Weighted clusters for the mixed-field Ising antiferromagnet on the square lattice with third-neighbour bonds, J = (1, 1), g = 8, h = 3

Spins 1/2 with Pauli matrices X, Y, Z sit on the infinite square lattice with third-neighbour bonds. Its 2D cell has one site (A), and A(1,0) is A shifted by (1,0) cells. Each cell's four bonds form two symmetry classes:
class 1, J₁ = 1: A–A(1,0), A–A(0,1) (first neighbours, making a connected net)
class 2, J₂ = 1: A–A(2,0), A–A(0,2) (third neighbours, making separate nets)
H = Σ J ZᵢZⱼ − h Σ Xᵢ − g Σ Zᵢ counts each bond once, with g = 8 and h = 3. Bound the ground-state energy per site, e.

Bounds are rounded outwards (lower ones down, upper ones up). Gaps and percentages come from the printed numbers.

Let z₁, z₂ be the means of ⟨ZZ⟩ over each class, x that of ⟨X⟩ over the sites and m that of ⟨Z⟩ over the sites. Then e = 2z₁ + 2z₂ − 3x − 8m. A site's X term anticommutes with its half of its bonds plus its Z term, of norm 12. Their squares add, so e ≥ −√(3² + 12²) ≥ −12.3694.

Any state bounds e from above. These repeat a unit along the given cell vectors, perhaps with commuting or disjoint gates on top, so that interval arithmetic can evaluate them on the infinite lattice.
optimized unit | repeated by | e ≤
one unentangled spin | (1,0) (0,1) | −5.7916
one spin with 4 commuting gates exp(−iθSᶻSᶻ), one a bond, in local axes | (1,0) (0,1) | −5.8559
one 16-site cluster | (4,0) (1,4) | −5.8352
one 16-site cluster joined by four 4-site gates | (4,0) (0,4) | −5.8524

For Anderson's cluster bound, spread one cell's total couplings, 2 for z₁, 2 for z₂, −3 for x and −8 for m, over the matching terms in a cluster, to make an operator W. Averaged over its symmetry copies, ⟨W⟩ = e in the ground state, so e ≥ λ for its lowest eigenvalue λ. The weights can be tuned, and other terms added with weights that cancel over equivalent places, since neither changes that average. These are six of 50 clusters tried with tuned weights, each the best trade-off of bound and simplicity in its size range, except II, picked as a weaker contrast:
I, a triangle with two of its 16 neighbours: A, A(1,0), A(−1,0), A(2,0), A(−2,0)
II, A with four of its eight neighbours: A, A(1,0), A(−1,0), A(0,1), A(0,−1)
III, a triangle with four of its 16 neighbours: A, A(1,0), A(−1,0), A(2,0), A(−2,0), A(0,2), A(0,−2)
IV, A with its eight neighbours: A, A(1,0), A(−1,0), A(0,1), A(0,−1), A(2,0), A(−2,0), A(0,2), A(0,−2)
V, a triangle with eight of its 16 neighbours: A, A(1,0), A(−1,0), A(0,1), A(0,−1), A(0,2), A(0,−2), A(2,0), A(−2,0), A(3,0), A(−3,0)
VI, A with its eight neighbours and four further sites: A, A(1,0), A(−1,0), A(0,1), A(0,−1), A(2,0), A(−2,0), A(0,2), A(0,−2), A(2,2), A(2,−2), A(−2,2), A(−2,−2)

The table has certified lower bounds on e, with the number of free weights in brackets. The gap is from a row's best bound to the best trial state's energy, relative to that energy's magnitude, 5.8559.
cluster | sites | bonds by class | equal weights | tuned weights | added pair terms | added three-site terms | gap | seconds
I | 5 | 4+3 | −6.3506 | −5.9435 (6) | −5.9395 (16) | −5.9373 (44) | 1.4% | 0.2
II | 5 | 4+2 | −6.0589 | −6.0166 (2) | −6.0159 (3) | none free | 2.7% | <0.1
III | 7 | 4+5 | −7.4973 | −5.9181 (9) | −5.9090 (29) | −5.9080 (81) | 0.89% | 1
IV | 9 | 8+6 | −7.5126 | −5.8897 (6) | −5.8820 (17) | −5.8818 (45) | 0.44% | 2
V | 11 | 10+8 | −6.9720 | −5.8871 (18) | −5.8757 (81) | not run | 0.34% | 26
VI | 13 | 8+14 | −6.7921 | −5.8857 (9) | −5.8783 (40) | not run | 0.38% | 34
On V, tuned weights close 97% of the gap from −6.9720 and added pair terms 1.0%.

Number the sites of IV from 1 to 9. Each row's terms share its weight evenly.
for | terms | equal weight | mean in a ground state of that W | tuned weight
z₁ | 1–2, 1–3, 1–4, 1–5 | 1 | −0.837 | 1.71
z₁ | 2–6, 3–7, 4–8, 5–9 | 1 | 0.819 | 0.29
z₂ | 1–6, 1–7, 1–8, 1–9 | 4/3 | −0.911 | 1.86
z₂ | 2–3, 4–5 | 2/3 | 0.744 | 0.14
x | 1 | −1/3 | 0.272 | −2.29
x | 2, 3, 4, 5 | −4/3 | 0.494 | −0.33
x | 6, 7, 8, 9 | −4/3 | 0.322 | −0.38
m | 1 | −8/9 | −0.961 | −4.36
m | 2, 3, 4, 5 | −32/9 | 0.868 | −1.83
m | 6, 7, 8, 9 | −32/9 | 0.947 | −1.81
Equal weights let m be −0.961 on site 1 but 0.947 on the equivalent site 6. Tuning gives these two terms the weights −4.4 and −0.45, and both means become 0.620 in a mixture of the tuned W's lowest states. With these rounded weights, interval Cholesky factorization proves W ≥ −5.8897, so e ≥ −5.8897.

That optimum still tells apart operators that the lattice makes equivalent. Added terms equalize the set below, the best of up to four tried, using one of the eleven further free weights.
added terms | mean beforehand | weight
Y₁Y₂, Y₁Y₄, Y₁Y₃, Y₁Y₅ | 0.069 | −0.27
Y₂Y₆, Y₄Y₈, Y₃Y₇, Y₅Y₉ | 0.104 | 0.27
The ten earlier weights are now 1.28, 0.72, 1.99, 0.01, −2.38, −0.22, −0.4, −4.24, −1.56, −2.2. With this rounding, W ≥ −5.8842, so e ≥ −5.8842, a gain of 0.0055. The table's −5.8820 comes from a separate certificate, with all 17 free weights tuned to seven decimals.

The best lower bound is the table's entry for V with added pair terms, whose certificate isn't printed. So −5.8757 ≤ e ≤ −5.8559, which is 0.0643 to 0.0841 below the unentangled state's −5.7916. Diagonalizing 16 sites with periods (3,2) (2,−4) gives an uncertified −5.8565.
uncertified mean | optimum of cluster V | best trial state | difference × coefficient in e
z₁ | 0.3545 | 0.3833 | 0.0576
z₂ | 0.3439 | 0.3805 | 0.0732
x | 0.7462 | 0.7501 | −0.0117
m | 0.6292 | 0.6416 | −0.0992
The last column adds up to 0.0199, which differs from cluster V's gap of 0.0198 owing to rounding.

Retuning cluster V, without added terms, at other values of h gives these bounds, beside its uncertified means:
h | e ≥ | z₁ | z₂ | x | m
0 | −4.0001 | 0.12 | 0.12 | −0.02 | 0.56
1 | −4.5254 | 0.46 | 0.45 | 0.60 | 0.72
2 | −5.1697 | 0.39 | 0.38 | 0.69 | 0.67
4 | −6.6544 | 0.29 | 0.28 | 0.79 | 0.58
5 | −7.4581 | 0.25 | 0.24 | 0.82 | 0.54
7 | −9.1433 | 0.19 | 0.19 | 0.86 | 0.48
Used as a trial state at another h, the original ground state has energy e + (−x)(h − 3), which can't be below that row's bound. Since e ≤ −5.8559, h = 4 gives x ≤ (−6.6544 + 5.8559)/(−1) ≤ 0.799 and h = 2 gives x ≥ (−5.1697 + 5.8559)/1 ≥ 0.686.